Josephson array with an opposing second harmonic on the two-leg ladder: moment bootstrap

On the infinite two-leg ladder, each site has a phase θ and an integer charge n = −i∂/∂θ. A site has 2 leg bonds and 1 rung bond. With θ_ij = θ_i − θ_j,
H = ½ Σ n_i² − ½ Σ_leg cos θ_ij + ¼ Σ_leg cos 2θ_ij − ¼ Σ_rung cos θ_ij + (1/8) Σ_rung cos 2θ_ij.
Bound the ground-state energy per site, e.

Bounds and proved ranges are rounded outwards (lower ends down, upper ends up). Gaps come from the rounded bounds.

A first lower bound is an uncertainty relation. Let C + iS = ½ Σ_leg exp i(θ − θ_j) + ¼ exp i(θ − θ_rung) around a site, so that C² + S² ≤ 25/16. For A = n − i(1/2)S, A†A ≥ 0 reads n² ≥ ½C − ¼S². Bounding each cos 2θ_ij by ±1, a site's energy is at least ½n² − ½C − 5/16 ≥ (1/8)C² − ¼C − 65/128, so e ≥ −81/128.

Trial states give the upper bounds −0.1159 from a mean-field product with |⟨exp iθ⟩| = 0.68; −0.1298 from a product of clusters of 4 sites; −0.1286, −0.1379, −0.1412 and −0.1423 from matrix-product states of bond dimension 2, 4, 8 and 12.

The bootstrap works with the moments of a large periodic lattice's ground state, which stays a ground state when averaged over the space group, complex conjugation, the global phase and (θ, n) → (−θ, −n). Let 1 be a neighbour of site 0 across a leg bond and 2 be a neighbour across a rung bond, with a prime for another such neighbour, and average over the choices. Products are Weyl-ordered. Then
e = ½⟨n²⟩ − ½⟨cos(θ₀ − θ₁)⟩ − (1/8)⟨cos(θ₀ − θ₂)⟩ + ¼⟨cos(2θ₀ − 2θ₁)⟩ + (1/16)⟨cos(2θ₀ − 2θ₂)⟩.
Minimizing this under constraints that the ground state obeys gives a lower bound. For any operators O, the matrix ⟨O†O′⟩ is positive (positivity), and ⟨[H, O]⟩ = 0 (stationarity). As no O can lower the energy, the matrix G(O, O′) = ½⟨O†[H, O′] + O′†[H, O]⟩ is positive too (stability). For example,
⟨[H, n₀ exp i(θ₀ − θ₁)]⟩ = −1/4 + ¼⟨cos(θ₀ − θ₁)⟩ − ¼⟨cos(θ₁ − θ₁′)⟩ − (1/8)⟨cos(θ₁ − θ₂)⟩ − ⟨n₀n₁ cos(θ₀ − θ₁)⟩ + ⟨n₀² cos(θ₀ − θ₁)⟩ + ¼⟨cos(2θ₀ − 2θ₁)⟩ − ¼⟨cos(3θ₀ − 3θ₁)⟩ + ¼⟨cos(θ₀ + θ₁ − 2θ₁′)⟩ + (1/8)⟨cos(θ₀ + θ₁ − 2θ₂)⟩ + ¼⟨cos(2θ₀ − θ₁ − θ₁′)⟩ + (1/8)⟨cos(2θ₀ − θ₁ − θ₂)⟩ − ¼⟨cos(3θ₀ − θ₁ − 2θ₁′)⟩ − (1/8)⟨cos(3θ₀ − θ₁ − 2θ₂)⟩ = 0
⟨[H, n₀ exp i(θ₀ − θ₂)]⟩ = −1/8 + (1/8)⟨cos(θ₀ − θ₂)⟩ − ½⟨cos(θ₁ − θ₂)⟩ − ⟨n₀n₂ cos(θ₀ − θ₂)⟩ + ⟨n₀² cos(θ₀ − θ₂)⟩ + (1/8)⟨cos(2θ₀ − 2θ₂)⟩ − (1/8)⟨cos(3θ₀ − 3θ₂)⟩ + ½⟨cos(θ₀ − 2θ₁ + θ₂)⟩ + ½⟨cos(2θ₀ − θ₁ − θ₂)⟩ − ½⟨cos(3θ₀ − 2θ₁ − θ₂)⟩ = 0
G(n, n) = ½⟨cos(θ₀ − θ₁)⟩ + (1/8)⟨cos(θ₀ − θ₂)⟩ − ⟨cos(2θ₀ − 2θ₁)⟩ − ¼⟨cos(2θ₀ − 2θ₂)⟩
G(exp(iθ), exp(iθ)) = 1/2
G(n exp(iθ), n exp(iθ)) = 1/8 + (3/2)⟨n²⟩ + ½⟨cos(θ₀ − θ₁)⟩ + (1/8)⟨cos(θ₀ − θ₂)⟩ − ⟨cos(2θ₀ − 2θ₁)⟩ − ¼⟨cos(2θ₀ − 2θ₂)⟩
G(exp(iθ), n exp(iθ)) = 1/4 + ⟨n²⟩

The first rung is positivity for the operators 1, n₀, and n_j and exp ±iθ_0j for the 3 neighbours j of site 0. Later rungs add stationarity and stability, which grow with the moments in use, and these groups of operators (not counting any that the first rung has):
phases (56 operators): exp iθ, exp 2iθ within seven steps
far (48 operators): n and exp iθ_ij on bonds with an end within three steps
two-step (14 operators): exp iθ_ik for two-step paths ijk that contain site 0
doubles (24 operators): exp 2iθ_ij on bonds at site 0, and exp ±i(θ_ji + θ_jk) for paths ijk that contain site 0
kicks (20 operators): exp iθ_i times 1, n_i, n_j or exp iθ_ij on the same bonds
currents (12 operators): n_i exp ±iθ_ij there
Each dual certificate is checked in interval arithmetic. Its residual is controlled by a priori bounds from ⟨n²⟩ ≤ 1.9, which holds because e is at most the energy of n = 0.

Each row keeps the earlier constraints. Where there was a choice, the first column shows the gap that each candidate would leave, and the best was taken. Gaps to −0.1423 are relative to the best trial state's gain over the state n = 0, which is 0.1423.
gap if added | added | moments | largest matrix | e ≥ | gap | seconds (other candidates excluded)
– | first rung | 13 | 11 | −0.4288 | 201% | 0.01
phases 201%, far 198%, two-step 194%, doubles 54%, kicks 48%, currents 52%, stationarity 201%, stability 201% | kicks | 40 | 20 | −0.2110 | 48% | 0.02
phases 39%, far 46%, two-step 45%, doubles 48%, currents 48%, stationarity 43%, stability 45% | phases | 124 | 44 | −0.1985 | 39% | 0.07
far 39%, two-step 39%, doubles 39%, currents 39%, stationarity 35%, stability 37% | stationarity | 124 | 44 | −0.1920 | 35% | 0.07
far 35%, two-step 35%, doubles 35%, currents 35%, stability 34% | stability | 629 | 44 | −0.1910 | 34% | 0.6
far 34%, two-step 34%, doubles 28%, currents 32% | doubles | 667 | 44 | −0.1828 | 28% | 0.6
far 26%, two-step 28%, currents 22% | currents | 756 | 47 | −0.1742 | 22% | 0.9
far 20%, two-step 21% | far | 1059 | 95 | −0.1712 | 20% | 2
– | two-step | 1171 | 109 | −0.1690 | 19% | 3
The last rung has 108 stationarity equations. Its gap is 30% without doubles, 25% without currents, 24% without stability, 21% without stationarity, 21% without far, 20% without two-step and still 19% without phases or without kicks.

Some optimal moments of the first and last rungs follow. They are uncertified, and quantities at an optimum use their unrounded values. Extremizing a moment on the last rung, with the energy held below the best trial state's, proves a range for it. A dash marks a first-rung moment that isn't in e.
moment | first rung | last rung | proved range
⟨n²⟩ | 0.06 | 0.27 | 0.15 to 0.39
⟨cos(θ₀ − θ₁)⟩ | 0.36 | 0.51 | 0.36 to 0.57
⟨cos(θ₀ − θ₂)⟩ | 0.35 | 0.47 | 0.13 to 0.58
⟨n₀n₁⟩ | – | −0.08 | −0.18 to −0.007
⟨cos(2θ₀ − 2θ₁)⟩ | −0.74 | 0.03 | −0.06 to 0.08
At the last optimum, G(exp(iθ), n exp(iθ))² ≤ G(exp(iθ), exp(iθ)) G(n exp(iθ), n exp(iθ)) reads 0.520² ≤ 0.500 × 0.807. In all, −0.1690 ≤ e ≤ −0.1423. Fitted to the last rung's moments, the operator A ≈ n₀ − 0.41i Σ_leg sin θ_0j − 0.28i Σ_rung sin θ_0j + 0.16i Σ_leg sin 2θ_0j + 0.097i Σ_rung sin 2θ_0j has ⟨A†A⟩ = 0.0084 before rounding, against 0.27 for its first term alone, so its square is a nearly tight constraint.

With kicks, phases, stationarity, stability and doubles added, at other Josephson couplings:
factor | e ≥ | trial state's e | ⟨n²⟩
1/4 | −0.0117 | −0.0089 | 0.012 to 0.069
1/2 | −0.051 | −0.035 | 0.03 to 0.24
2 | −0.514 | −0.462 | 0.28 to 0.60
4 | −1.234 | −1.169 | 0.42 to 0.83